Which operators carry a lower bound: 10 electrons in 7 orbitals of Co(CO)₄⁻

Co(CO)₄⁻, tetrahedral at the metal. Bond lengths in Å: C8–O9 1.15. We keep 10 electrons in 7 atom-centred combinations of RHF/6-31G orbitals, and freeze the other 74. They are 1 = sp(C4), 2 = sp(C8), 3 = p(C8), 4 = p(O9), 5 = dx²−y²(Co), 6 = dyz(Co), 7 = s(Co).

Let a_p and b_p remove an up and a down electron from orbital p, and E_pq = a_p†a_q + b_p†b_q. Then H = Σ h_pq E_pq + ½ Σ (pq|rs) (E_pq E_rs − δ_qr E_ps) is defined by these rounded integrals, with h_pq = h_qp and (pq|rs) = (qp|rs) = (rs|pq). Any others are set to zero. That can drop small repulsion integrals, apart from their mean field, which we add to h. With that and the rounding, this H is only a model of the active space. Energies are in millihartree.
h11 = −3183, h22 = −3568, h33 = −3150, h44 = −2686, h55 = −4094, h66 = −3740, h77 = −2151, h12 = −14, h13 = 16, h14 = −6, h15 = −23, h16 = −108, h17 = −272, h25 = −20, h26 = −137, h27 = −305, h34 = −125, h35 = 1, h36 = 58, h37 = 44, h45 = −4, h46 = −24, h47 = −3, h56 = 121, h57 = 2, h67 = 12
(11|11) = 648, (11|22) = 234, (11|33) = 212, (11|44) = 147, (11|55) = 348, (11|66) = 339, (11|77) = 264, (22|22) = 636, (22|33) = 550, (22|44) = 301, (22|55) = 342, (22|66) = 324, (22|77) = 264, (33|33) = 601, (33|44) = 365, (33|55) = 297, (33|66) = 284, (33|77) = 241, (44|44) = 819, (44|55) = 177, (44|66) = 174, (44|77) = 171, (55|55) = 822, (55|66) = 663, (55|77) = 316, (66|66) = 618, (66|77) = 303, (77|77) = 251
(15|15) = 6, (16|16) = 14, (17|17) = 10, (23|23) = 85, (26|26) = 8, (27|27) = 11, (34|34) = 5, (36|36) = 5, (37|37) = 7, (56|56) = 27, (57|57) = 5, (67|67) = 12
(11|12) = 11, (11|14) = −7, (11|16) = 49, (11|17) = 15, (11|23) = −13, (11|25) = 10, (11|26) = −7, (11|34) = −5, (11|37) = −13, (11|56) = −23, (11|67) = −9, (22|12) = 12, (22|13) = 10, (22|15) = 9, (22|16) = −6, (22|23) = 11, (22|26) = 44, (22|27) = 17, (22|34) = −7, (22|36) = −15, (22|56) = −12, (22|67) = −8, (33|12) = 10, (33|13) = 15, (33|15) = 8, (33|16) = −7, (33|23) = 10, (33|26) = 33, (33|27) = 16, (33|36) = −22, (33|37) = −5, (33|56) = −10, (33|67) = −8, (44|13) = 9, (44|14) = −6, (44|26) = 13, (44|27) = 15, (44|34) = −6, (44|36) = −13, (44|46) = 13, (44|67) = −6, (55|15) = 7, (55|17) = 14, (55|26) = 8, (55|27) = 14, (55|34) = −13, (55|35) = 17, (55|36) = −23, (55|45) = −5, (55|46) = 11, (55|56) = −27, (66|16) = 6, (66|17) = 11, (66|23) = 5, (66|26) = 8, (66|27) = 10, (66|34) = −11, (66|35) = 11, (66|36) = −20, (66|46) = 10, (66|56) = −21, (66|67) = 5, (77|17) = 6, (77|27) = 6
(17|23) = −6, (23|24) = −5, (23|25) = −6, (23|36) = 5, (23|37) = 8, (23|57) = −5, (23|67) = 7, (37|67) = 5

E₀ is the lowest energy of this finite-basis H for 10 electrons with total spin 0. ⟨H⟩ is linear in the moments γ_pq = ⟨E_pq⟩ and Γ(pq|rs) = ⟨E_pq E_rs⟩ − δ_qr γ_ps, the spin-free one- and two-electron reduced density matrices (RDMs). As H is real, we can take the state to be real, with γ_pq = γ_qp and Γ(pq|rs) = Γ(rs|pq) = Γ(qp|sr). Minimizing ⟨H⟩ over all values of the moments that meet a chosen set of necessary conditions is a semidefinite program, and gives a lower bound (the variational 2-RDM method, or bootstrap).

Our operators are the excitations E_pq, the triplet excitations M_pq = √6 b_p†a_q, the singlet pairs S_pq = b_q a_p + b_p a_q, the triplet pairs T_pq = √6 a_q a_p, the hole pairs S† and T†, and c_p = √2 a_p and c†. The square roots only clear fractions. Averaging a state over all directions of its spin leaves γ and Γ unchanged, so we always do so, for trial states too. Then γ and Γ determine the averages of our operators' products. Normal ordering gives
⟨E_pq†E_rs⟩ = δ_pr γ_qs + Γ(qp|rs)
⟨M_pq†M_rs⟩ = 3δ_pr γ_qs − Γ(qp|rs) − 2Γ(qs|rp)

The N-representability conditions that we impose are:
- Sum rules, two for the number of electrons and one for the total spin: Σ γ_pp = 10, Σ_r Γ(pq|rr) = 9γ_pq and Σ_r Γ(pr|rq) = −3γ_pq.
- Box bounds: 0 ≤ γ_pp ≤ 2, 0 ≤ Γ(pp|qq) ≤ 4, and any other γ is within ±1 and Γ within ±2.
- ⟨A†A⟩ ≥ 0 for each single operator A above.
- The square O†O has ⟨O†O⟩ ≥ 0 for every real combination O of the operators in a chosen basis, so that their moment matrix ⟨A†B⟩ is positive semidefinite. It has a block for each type of operator, and the constant 1 counts as type E. Complete blocks give the P (S, T), Q (S†, T†) and G (E, M) conditions.

This H is small enough to diagonalize, so we do that first. To make a trial state, we take the main kets of the exact lowest state, and optimize and round their amplitudes. This trial state, which we don't normalize, gives an upper bound. In its kets, pq creates the singlet pair a_p†b_q† + a_q†b_p†, and pp creates a_p†b_p†.
ψ = 200|11 22 44 55 66⟩ + 133|11 22 34 55 66⟩ + 72|11 22 36 44 55⟩ + 56|17 22 44 55 66⟩ + 51|11 27 44 55 66⟩ − 45|11 22 33 46 55⟩ + 44|11 22 33 55 66⟩ + 38|11 27 34 55 66⟩ + 37|17 22 34 55 66⟩ − 36|11 22 35 44 66⟩ − 34|13 22 44 55 66⟩ + 23|11 22 33 45 66⟩ + 23|11 27 36 44 55⟩ + 20|14 22 33 55 66⟩ + 20|17 22 36 44 55⟩ − 17|11 33 44 55 66⟩ − 16|11 27 33 46 55⟩ + 14|11 27 33 55 66⟩ − 14|12 44 55 66 77⟩ − 12|11 27 35 44 66⟩ − 12|17 22 33 46 55⟩ + 12|17 22 33 55 66⟩ + 12|22 44 55 66 77⟩ − 11|12 34 55 66 77⟩ + 10|11 22 33 44 55⟩ + 10|11 44 55 66 77⟩ − 10|13 27 44 55 66⟩ − 10|17 22 35 44 66⟩ + 9|11 34 55 66 77⟩ + 9|16 22 33 44 55⟩ + 8|11 27 33 45 66⟩ + 8|22 34 55 66 77⟩ − 8|22 37 44 55 66⟩ + 7|14 27 33 55 66⟩ + 6|11 36 44 55 77⟩ − 6|12 36 44 55 77⟩ + 6|17 22 33 45 66⟩ + 5|11 22 33 44 56⟩ − 5|11 33 46 55 77⟩ − 5|17 33 44 55 66⟩ + 5|22 33 47 55 66⟩ + 4|11 27 33 44 55⟩ + 4|12 33 46 55 77⟩ − 4|12 33 55 66 77⟩ − 4|15 22 33 44 66⟩ + 4|22 33 44 55 66⟩ + 4|22 36 44 55 77⟩ + 3|11 33 55 66 77⟩ − 3|11 35 44 66 77⟩ + 3|12 35 44 66 77⟩ + 3|16 27 33 44 55⟩ + 3|17 22 33 44 55⟩ − 3|22 33 46 55 77⟩ + 3|22 33 55 66 77⟩ + 2|11 27 33 44 56⟩ + 2|11 33 45 66 77⟩ − 2|12 33 45 66 77⟩ − 2|13 44 55 66 77⟩ + 2|14 33 55 66 77⟩ + 2|22 33 44 55 67⟩ − 2|22 35 44 66 77⟩ + 2|23 44 55 66 77⟩ − 2|24 33 55 66 77⟩ − |11 23 44 55 66⟩ − |15 27 33 44 66⟩ + |17 22 33 44 56⟩ + |22 33 45 66 77⟩
Its energy is U ≈ −19487.196, and its correlation energy, counted from the determinant of its most occupied natural orbitals, is 22. The orbitals hold 1.84, 1.86, 0.70, 1.54, 1.96, 1.84 and 0.26 electrons. By the gap we mean U minus the lower bound, and by a gain or loss a rise or fall of the lower bound. We also use E₀ to judge our progress and decide when to stop.

We start with all 211 operators in the basis. The bound is then −19488.545, and the gap is 1.349. Adding the T1 and T2 conditions as well, ⟨O†O + OO†⟩ ≥ 0 for every cubic O, would leave 0.941. The question is which of our operators the bound needs, if we let the gap grow to a limit of about 6.5. Choices are made before rounding, and ties or very near ties are broken arbitrarily. Gains, losses and computed bounds follow from the rounded gaps, so a very small gain or loss shows as zero. Moments, matrix entries, weights and other diagnostics are each rounded from unrounded values, so they can disagree in the last digits, or show as zero when small. Numbers are computed in floating point unless they are called proved. Proved bounds are rounded outwards, and the windows between them come from the printed numbers, as do percentages. By the minimizer we mean the optimal moments, taken near their analytic centre if they aren't unique.

Leaving aside the smallest blocks:
block | operators | gap without it | gap with no other block
E | 50 | 7.76 | 38.6
M | 49 | 1.611 | 68.0
S | 28 | 1.414 | 2410
S† | 28 | 8.73 | 1436
T | 21 | 1.349 | 3832
T† | 21 | 1.611 | 3186

The dual solution is a certificate: it writes ⟨H⟩ as the bound plus nonnegative terms, such as weighted squares. A term's slack is its value in ψ, so the slacks add up to the gap and show where the bound, or ψ, falls short. In a tight certificate, an operator's square can therefore have a large weight only if the operator nearly annihilates ψ. A certificate's split into squares isn't unique, so squares that we quote in different places can come from different splits.

These are some of the certificate's main squares:
weight | operator | slack
163 | S44† + 0.26 S34† − 0.16 S35† + 0.16 S45† + … | 0.01
129 | S23† + 0.34 S37† + 0.28 S24† + 0.17 S67† + … | 0.03
115 | E27 − 0.65 E33 − 0.57 E22 + 1.29 + … | 0.12
74 | E43 + 0.72 E33 − 0.63 E44 − 0.41 + … | 0.03
60 | T23† − 0.52 T37† − 0.43 T24† − 0.33 T26† + … | 0.06
25 | M11 − 0.66 M22 − 0.51 M77 + 0.44 M71 + … | 0.06
19 | M37 − 0.67 M47 + 0.53 M52 − 0.51 M32 + … | 0.07
12 | M22 + 0.92 M44 − 0.65 M23 + 0.6 M77 + … | 0.03
9.1 | S34 − 0.95 S33 + 0.58 S36 − 0.45 S44 + … | 0.04
To see why S44† and S34† go together, note that S44†|11 22 33 55 66⟩ = −S34†|11 22 34 55 66⟩. These kets have amplitudes 44 and 133 in ψ, so they cancel in S44† + 0.33 S34†. Its square averages to 0.00014 in ψ, against 0.081 for S44† alone.
The operator S37† + 2.9 S67† puts an electron into the combination of orbitals φ3 + 2.9φ6 (where φ_p is orbital p), which already holds 1.99 electrons. So its square averages to only 0.048 in ψ, against 1.1 for S37† alone.
Note that E27|11 27 44 55 66⟩ = E22|11 22 44 55 66⟩. These kets have amplitudes 51 and 200 in ψ, so they cancel in E27 − 0.26 E22. Its square averages to 0.013 in ψ, against 0.26 for E27 alone.

We first remove the whole of blocks T, c and c†, which leaves a gap of 1.349. We then try removing each operator in turn, and drop E15, E51, E55, E56, E65, E66, M21, M25, M26, M42, M55, M57, M65, S11, S12, S23, S24, S25, S26, S37, S47, S57 and S67, which add little. That leaves a gap of 1.381. From here we remove one operator at a time. Removing an operator is like adding an infinite ε to its diagonal entry in the moment matrix. As ε grows, the bound falls at the rate Z, the operator's diagonal entry in the certificate's Gram matrix. But Z shrinks as other operators take over, at first over the range r = −Z/(dZ/dε). So Zr is a rough guide to the loss. It is usually too low, and far too low if the others can't take over fully. One extra solve gives Z and r for every operator, from the interior-point solver's Hessian on the central path at a barrier weight of gap/200. The first time, we try every removal by solving again. After that we try the four with the least Zr, five at random, and those that lost least when last tried. We take the one that loses least, and the tables show it with a random sample of the others that we tried.

Next we remove these, with the gap after each: M15 → 1.383; M52 → 1.386; M56 → 1.389; E52 → 1.393; E54 → 1.396; S17 → 1.400; M51 → 1.404; M66 → 1.407; M76 → 1.411; M14 → 1.415; E16 → 1.422; E11 → 1.427; M35 → 1.433; M36 → 1.438; M45 → 1.443; M46 → 1.447; E42 → 1.456; M53 → 1.463; E37 → 1.470; E14 → 1.478; E12 → 1.490; M12 → 1.502; M72 → 1.511; E57 → 1.523; M13 → 1.538.

With 128 operators left, the gap is 1.538. We try 16 removals, and show 5.
operator | Z | r | Zr | loss
E13 | 20 | 0.00090 | 0.018 | 0.027
E74 | 1.9 | 0.020 | 0.038 | 0.064
M23 | 7.6 | 0.0028 | 0.021 | 0.014
S55 | 0.042 | 0.80 | 0.034 | 0.040
S66† | 109 | 0.011 | 1.2 | 22.65
We remove M23, which moves an electron from p(C8) to sp(C8) and flips its spin.

Next we remove M27, which leaves a gap of 1.571.

With 126 operators left, the gap is 1.571. We try 14 removals, and show 6.
operator | Z | r | Zr | loss
E44 | 27 | 0.0012 | 0.032 | 0.124
E53 | 35 | 0.0014 | 0.049 | 0.191
M33 | 2.7 | 0.010 | 0.027 | 0.031
M34 | 3.3 | 0.0065 | 0.021 | 0.033
M37 | 20 | 0.0050 | 0.10 | 0.142
M75 | 0.010 | 2.0 | 0.020 | 0.033
We remove M33, which flips the spin in p(C8).

Next we remove these, with the gap after each: M34 → 1.624; E75 → 1.652; E76 → 1.662; M64 → 1.681.

With 121 operators left, the gap is 1.681. We try 11 removals, and show 7.
operator | Z | r | Zr | loss
E17 | 47 | 0.00030 | 0.014 | 0.031
E45 | 2.6 | 0.012 | 0.031 | 0.050
E62 | 12 | 0.0052 | 0.062 | 0.104
M43 | 0.45 | 0.046 | 0.021 | 0.034
M44 | 0.21 | 0.071 | 0.015 | 0.022
S15 | 0.053 | 0.62 | 0.033 | 0.038
S56† | 263 | 0.013 | 3.4 | 2.98
We remove M44, which flips the spin in p(O9).
The new minimizer has Γ(33|66) = 1.192 (1.185 in ψ). For A = M54, B = M63, C = M43 and D = M44,
⟨A†A⟩ = 3γ44 − 2Γ(44|55) − Γ(45|54) = 0.08649
⟨A†B⟩ = −2Γ(34|56) − Γ(36|54) = −0.10733, ⟨B†B⟩ = 3γ33 − 2Γ(33|66) − Γ(36|63) = 0.14871
⟨A†C⟩ = −3Γ(34|54) = −0.10026, ⟨B†C⟩ = −2Γ(33|46) − Γ(34|63) = 0.17607, ⟨C†C⟩ = 3γ33 − 2Γ(33|44) − Γ(34|43) = 0.3179
⟨A†D⟩ = −3Γ(44|45) = −0.32229, ⟨B†D⟩ = −2Γ(34|46) − Γ(36|44) = 0.3814, ⟨C†D⟩ = 3γ34 − 3Γ(34|44) = 0.3568, ⟨D†D⟩ = 3γ44 − 3Γ(44|44) = 1.273
So O = A + 0.6B − 0.15C + 0.113D has ⟨O†O⟩ = −0.00019, against 0.0012 in ψ.

Next we remove these, with the gap after each: M43 → 1.720; M63 → 1.747.

With 118 operators left, the gap is 1.747. We try 11 removals, and show 9.
operator | Z | r | Zr | loss
E17 | 48 | 0.00031 | 0.015 | 0.036
E25 | 0.35 | 0.074 | 0.026 | 0.040
E33 | 93 | 0.011 | 1.0 | 2.74
M54 | 0.25 | 0.061 | 0.015 | 0.016
M62 | 1.5 | 0.013 | 0.020 | 0.031
M75 | 0.0093 | 2.2 | 0.020 | 0.034
S77 | 1.7 | 0.010 | 0.017 | 0.076
T23† | 94 | 0.013 | 1.2 | 0.974
T45† | 27 | 0.0013 | 0.035 | 0.110
We remove M54, which moves an electron from p(O9) to dx²−y²(Co) and flips its spin.

Next we remove these, with the gap after each: M16 → 1.790; M62 → 1.808; M75 → 1.828; E25 → 1.863; M31 → 1.904; M61 → 1.921; S27 → 1.957.

With 110 operators left, the gap is 1.957. We try 10 removals, and show 8.
operator | Z | r | Zr | loss
E45 | 2.2 | 0.013 | 0.029 | 0.043
E62 | 11 | 0.0055 | 0.061 | 0.115
M37 | 3.4 | 0.0081 | 0.028 | 0.049
S13 | 1.1 | 0.086 | 0.095 | 0.158
S15 | 0.061 | 0.74 | 0.045 | 0.058
S46 | 2.8 | 0.082 | 0.23 | 0.369
S77 | 0.35 | 0.057 | 0.020 | 0.110
S25† | 88 | 0.0078 | 0.69 | 1.17
We remove E45, which moves an electron from dx²−y²(Co) to p(O9).

Next we remove these, with the gap after each: M17 → 2.020; M73 → 2.056.

With 107 operators left, the gap is 2.056. We try 13 removals, and show 6.
operator | Z | r | Zr | loss
E62 | 11 | 0.0055 | 0.061 | 0.120
E67 | 59 | 0.0059 | 0.35 | 0.289
M37 | 3.3 | 0.012 | 0.040 | 0.070
M74 | 0.43 | 0.13 | 0.056 | 0.094
S15 | 0.062 | 0.76 | 0.047 | 0.064
S77 | 0.34 | 0.045 | 0.015 | 0.202
We remove S15, which takes a singlet pair from sp(C4) and dx²−y²(Co).

Next we remove these, with the gap after each: E46 → 2.182; S16 → 2.225.

With 104 operators left, the gap is 2.225. We try 12 removals, and show 6.
operator | Z | r | Zr | loss
E33 | 81 | 0.014 | 1.1 | 2.74
M74 | 0.40 | 0.14 | 0.056 | 0.092
S14 | 0.10 | 0.28 | 0.028 | 0.033
S77 | 0.34 | 0.048 | 0.016 | 0.188
S34† | 59 | 0.013 | 0.77 | 3.52
T56† | 116 | 0.00027 | 0.031 | 0.154
We remove S14, which takes a singlet pair from sp(C4) and p(O9).

Next we remove these, with the gap after each: S13 → 2.281; M41 → 2.361.

With 101 operators left, the gap is 2.361. We try 12 removals, and show 6.
operator | Z | r | Zr | loss
E24 | 26 | 0.0046 | 0.12 | 0.172
E35 | 0.13 | 0.47 | 0.061 | 0.094
M74 | 0.22 | 0.14 | 0.031 | 0.042
S45 | 0.69 | 0.24 | 0.17 | 0.226
S77 | 0.30 | 0.057 | 0.017 | 0.199
T34† | 146 | 0.0013 | 0.19 | 0.262
We remove M74, which moves an electron from p(O9) to s(Co) and flips its spin.

Next we remove M24, which leaves a gap of 2.406.

With 99 operators left, the gap is 2.406. We try 10 removals, and show 6.
operator | Z | r | Zr | loss
E31 | 1.2 | 0.035 | 0.042 | 0.084
E32 | 1.6 | 0.024 | 0.038 | 0.073
E35 | 0.13 | 0.46 | 0.060 | 0.092
E41 | 3.0 | 0.016 | 0.048 | 0.066
M47 | 2.9 | 0.013 | 0.038 | 0.058
S67† | 36 | 0.013 | 0.47 | 1.08
We remove M47, which moves an electron from s(Co) to p(O9) and flips its spin.

Next we remove these, with the gap after each: M67 → 2.507; E32 → 2.556; M32 → 2.595; M11 → 2.634; E41 → 2.677; E13 → 2.745; M37 → 2.813; E61 → 2.926; E47 → 3.04; E35 → 3.19; E36 → 3.27; E21 → 3.45; E26 → 3.61; E24 → 3.79; S55 → 3.97; S45 → 4.07; T46† → 4.23; T45† → 4.40.

With 80 operators left, the gap is 4.40. We try 11 removals, and show 7.
operator | Z | r | Zr | loss
E17 | 53 | 0.0032 | 0.17 | 0.25
E74 | 0.22 | 0.59 | 0.13 | 0.28
S22 | 0.29 | 2.4 | 0.70 | 1.31
S34 | 36 | 0.19 | 6.8 | 5.45
S25† | 85 | 0.016 | 1.4 | 10.57
T34† | 133 | 0.00089 | 0.12 | 0.66
T56† | 113 | 0.00090 | 0.10 | 0.26
We remove E17, which moves an electron from s(Co) to sp(C4). That makes S17† matter more: its loss rises from 56.5 to 197.0.

With 79 operators left, the gap is 4.65. We try 19 removals, and show 8.
operator | Z | r | Zr | loss
E22 | 28 | 0.012 | 0.34 | 0.61
E34 | 14 | 0.10 | 1.4 | 1.25
E74 | 0.21 | 0.58 | 0.12 | 0.28
S35 | 0.47 | 0.50 | 0.24 | 0.35
S16† | 242 | 0.045 | 11 | 465
T26† | 10 | 0.011 | 0.11 | 68.2
T47† | 10 | 0.10 | 1.0 | 2.07
T56† | 110 | 0.00084 | 0.092 | 0.32
We remove E74, which moves an electron from p(O9) to s(Co).

Next we remove these, with the gap after each: T56† → 5.21; S35 → 5.60; S56 → 5.81.

With 75 operators left, the gap is 5.81. We try 12 removals, and show 6.
operator | Z | r | Zr | loss
E23 | 25 | 0.0071 | 0.18 | 0.99
E31 | 0.43 | 0.67 | 0.29 | 0.49
E67 | 58 | 0.023 | 1.3 | 26.8
E72 | 2.4 | 0.16 | 0.38 | 0.78
S56† | 236 | 0.0034 | 0.80 | 211.0
T37† | 27 | 0.16 | 4.3 | 7.31
We remove E31, which moves an electron from sp(C4) to p(C8).
The new minimizer has Γ(13|67) = −0.129 (−0.103 in ψ; coefficient 0 in ⟨H⟩) and Γ(67|76) = −0.246 (−0.241 in ψ; coefficient 12 in ⟨H⟩, counting every term with this moment). For A = E67, B = E62 and C = E31,
⟨A†A⟩ = γ77 + Γ(67|76) = 0.0266
⟨A†B⟩ = γ27 + Γ(26|67) = 0.0477, ⟨B†B⟩ = γ22 + Γ(26|62) = 0.150
⟨A†C⟩ = Γ(13|67) = −0.129, ⟨B†C⟩ = Γ(13|62) = 0.035, ⟨C†C⟩ = γ11 + Γ(13|31) = 1.23
So O = A − 0.3B + 0.1C has ⟨O†O⟩ = −0.0041, against 0.0010 in ψ.

Every removal that we try now would take the gap past our limit, so we stop. A check of all the removals shows that the cheapest, of S66, would raise it to 6.83. We end with these 74 operators, for which the bound is −19493.50 and the gap is 6.30:
Complete blocks: S†
Block E: 1, E22, E23, E27, E33, E34, E43, E44, E53, E62, E63, E64, E67, E71, E72, E73, E77
Block M: M22, M71, M77
Block S: S22, S33, S34, S36, S44, S46, S66, S77
Block T†: all but T45†, T46† and T56†

Losses don't add. Two operators that can stand in for each other lose more together than the sum, and two that need each other lose less. We try a random 40 of the 1503 pairs that share an orbital or a block. These are the three that lose most relative to the sum, the two that lose least, and three more at random:
A | B | without A | without B | without both
E44 | E62 | 89.2 | 20.87 | 90.5
E44 | S46† | 89.2 | 190.2 | 278.6
E72 | S23† | 0.90 | 4.50 | 10.37
E72 | S37† | 0.90 | 11.47 | 60.7
S36 | S66 | 2.06 | 0.53 | 2.22
S15† | S22† | 255.6 | 65.1 | 403
S46† | T36† | 190.2 | 27.6 | 206.1
S77† | T37† | 38.2 | 8.19 | 124.8

The sum-of-squares certificate for the conditions that we chose, rounded to rational numbers and verified in exact arithmetic, proves E₀ ≥ −19493.50. These are some of its main squares:
weight | operator | slack
184 | S17† + 0.25 S77† + 0.15 S67† − 0.1 S37† + … | 0.1
141 | E27 − 0.49 E33 + 0.37 E77 + 0.76 + … | 0.4
111 | T23† − 0.43 T37† − 0.22 T67† − 0.11 T47† + … | 0.1
69 | E43 − 0.7 E44 − 0.47 E63 + 0.51 + … | 0.1
41 | S34 − 0.98 S33 − 0.43 S44 + 0.35 S36 + … | 0.7
27 | M77 + 0.99 M22 − 0.28 M71 | 0.01
Note that S17†|17 22 44 55 66⟩ = −S77†|11 22 44 55 66⟩. These kets have amplitudes 56 and 200 in ψ, so they cancel in S17† + 0.28 S77†. Its square averages to 0.031 in ψ, against 0.25 for S17† alone.

With the trial state, we have proved −19493.50 ≤ E₀ ≤ −19487.19, a window of 6.31, or 29% of ψ's correlation energy. Our earlier diagonalization gave E₀ ≈ −19488.13, so the lower bound is off by 5.37 and the upper by 0.94.